The magnetization curve of a spin-(½, 1) Heisenberg strip with two sites, one pentagon and one hexagon per cell

Each cell n ∈ ℤ has spins aₙ and bₙ of lengths ½ and 1 (ħ = 1), and

H = H₀ − h Sᶻ_total, with H₀ = Σₙ [aₙ·bₙ + bₙ·aₙ₊₁ + aₙ·aₙ₊₂].

Bound M, the ground state's Sᶻ per cell, for h ≥ 0.

Bounds on energies, M and h are rounded outwards (lower ones down, upper ones up). Widths come from the printed bounds.

Let e(h) be the ground-state energy per cell. At h = 1.2, the translates of

K = 0.66 a₁·b₁ + 0.34 a₂·b₂ + 0.34 b₁·a₂ + 0.66 b₂·a₃ + a₁·a₃ − 0.28 aᶻ₁ − 0.64 aᶻ₂ − 0.28 aᶻ₃ − 0.6 bᶻ₁ − 0.6 bᶻ₂

add up to H. The lowest sectors of K begin at −1.530 for total Sᶻ = −½ (18 states), −2.209 for ½ (18), −2.259 for 3/2 (12) and −2.065 for 5/2 (5). So e(1.2) ≥ −2.259.

Below, L ≤ e comes in the same way from clusters of up to nine spins, with optimized weights. These are separate certificates, which are not printed, and L(1.2) = −2.089 improves on the bound from K. A matrix-product state with ⟨H₀⟩ ≤ ε and magnetization m (both rounded safely) gives e ≤ U = ε − hm, rounded up. Reversing all spins shows that M ≥ 0 for h > 0. A ground state at h is a trial state at h′, so (h′ − h)M ≤ U(h) − L(h′), and the best h′ on each side gives the last column. A cluster certificate proves M = 1.5 for h > 4.314.

h | ε | m | U | L | proved M
0 | −1.4115 | 0.2746 | −1.4115 | −1.491 | within ±0.55
0.4 | −1.411 | 0.5 | −1.611 | −1.644 | 0.30 to 0.59
0.8 | −1.411 | 0.5 | −1.811 | −1.844 | 0.41 to 0.70
1.2 | −1.2792 | 0.6161 | −2.0185 | −2.089 | 0.46 to 0.90
1.6 | −1.0356 | 0.7927 | −2.3039 | −2.393 | 0.57 to 0.99
2 | −0.8454 | 0.8992 | −2.6438 | −2.732 | 0.69 to 1.06
2.4 | −0.6805 | 0.9745 | −3.0193 | −3.093 | 0.78 to 1.13
2.8 | −0.5208 | 1.0359 | −3.4213 | −3.49 | 0.86 to 1.19
3.2 | −0.3252 | 1.101 | −3.8484 | −3.923 | 0.94 to 1.25
3.6 | −0.0653 | 1.1773 | −4.3035 | −4.383 | 1.01 to 1.31
4 | 0.3376 | 1.2829 | −4.794 | −4.846 | 1.08 to 1.39
4.4 | 1.25 | 1.5 | −5.35 | −5.35 | 1.5

The trial states stay at m ≈ 1/2 (1/3 of saturation) from h = 0.4 to 0.8, but with U − L up to 0.033 there, M is held only loosely. The trial state at h = 0.4 has, averaged over n, ⟨aᶻₙ⟩ = −0.189, ⟨bᶻₙ⟩ = 0.689, ⟨aₙ·bₙ⟩ = −0.684, ⟨bₙ·aₙ₊₁⟩ = −0.684 and ⟨aₙ·aₙ₊₂⟩ = −0.043.

At h = 0.8, the rows 0.4 and 1.2 give (−1.644 + 1.811)/0.4 ≤ M ≤ (−1.811 + 2.089)/0.4. That interval depends on the cluster (a run of sites in the order a₁, b₁, a₂, …) as follows. The row a₁…a₃ beats the −2.259 of K on the same cluster, because K has simple weights in place of the optimal ones.

best of up to three clusters of each length, by the sum of both L | L(0.4) | L(1.2) | M(0.8) | width, as a part of saturation | time
a₁…a₃ | −1.839 | −2.252 | 0 to 1.11 | 74% | 0.07 s
a₁…b₃ | −1.785 | −2.215 | 0.06 to 1.01 | 63% | 0.3 s
a₁…a₄ | −1.685 | −2.156 | 0.31 to 0.87 | 37% | 0.3 s
a₁…b₄ | −1.684 | −2.15 | 0.31 to 0.85 | 36% | 1 s
first table (up to 9 spins) | −1.644 | −2.089 | 0.41 to 0.70 | 19% | 2 s

The rounded table can't prove an exactly flat plateau, but it limits how wide one can be. A state of magnetization M has ⟨H₀⟩ ≥ L + hM for every row of the first table. To be a ground state it must lie at or below every trial energy, which is possible only between the fields listed here for chosen values of M.

M | ⟨H₀⟩ ≥ | lowest h | highest h
0 | −1.491 | 0 | (−1.411 + 1.491)/0.5 ≤ 0.16
1/2 | −1.444 | 0 | (−1.0356 + 1.444)/(0.7927 − 0.5) ≤ 1.40
1 | −0.69 | (−0.69 + 1.0356)/(1 − 0.7927) ≥ 1.66 | (−0.0653 + 0.69)/(1.1773 − 1) ≤ 3.53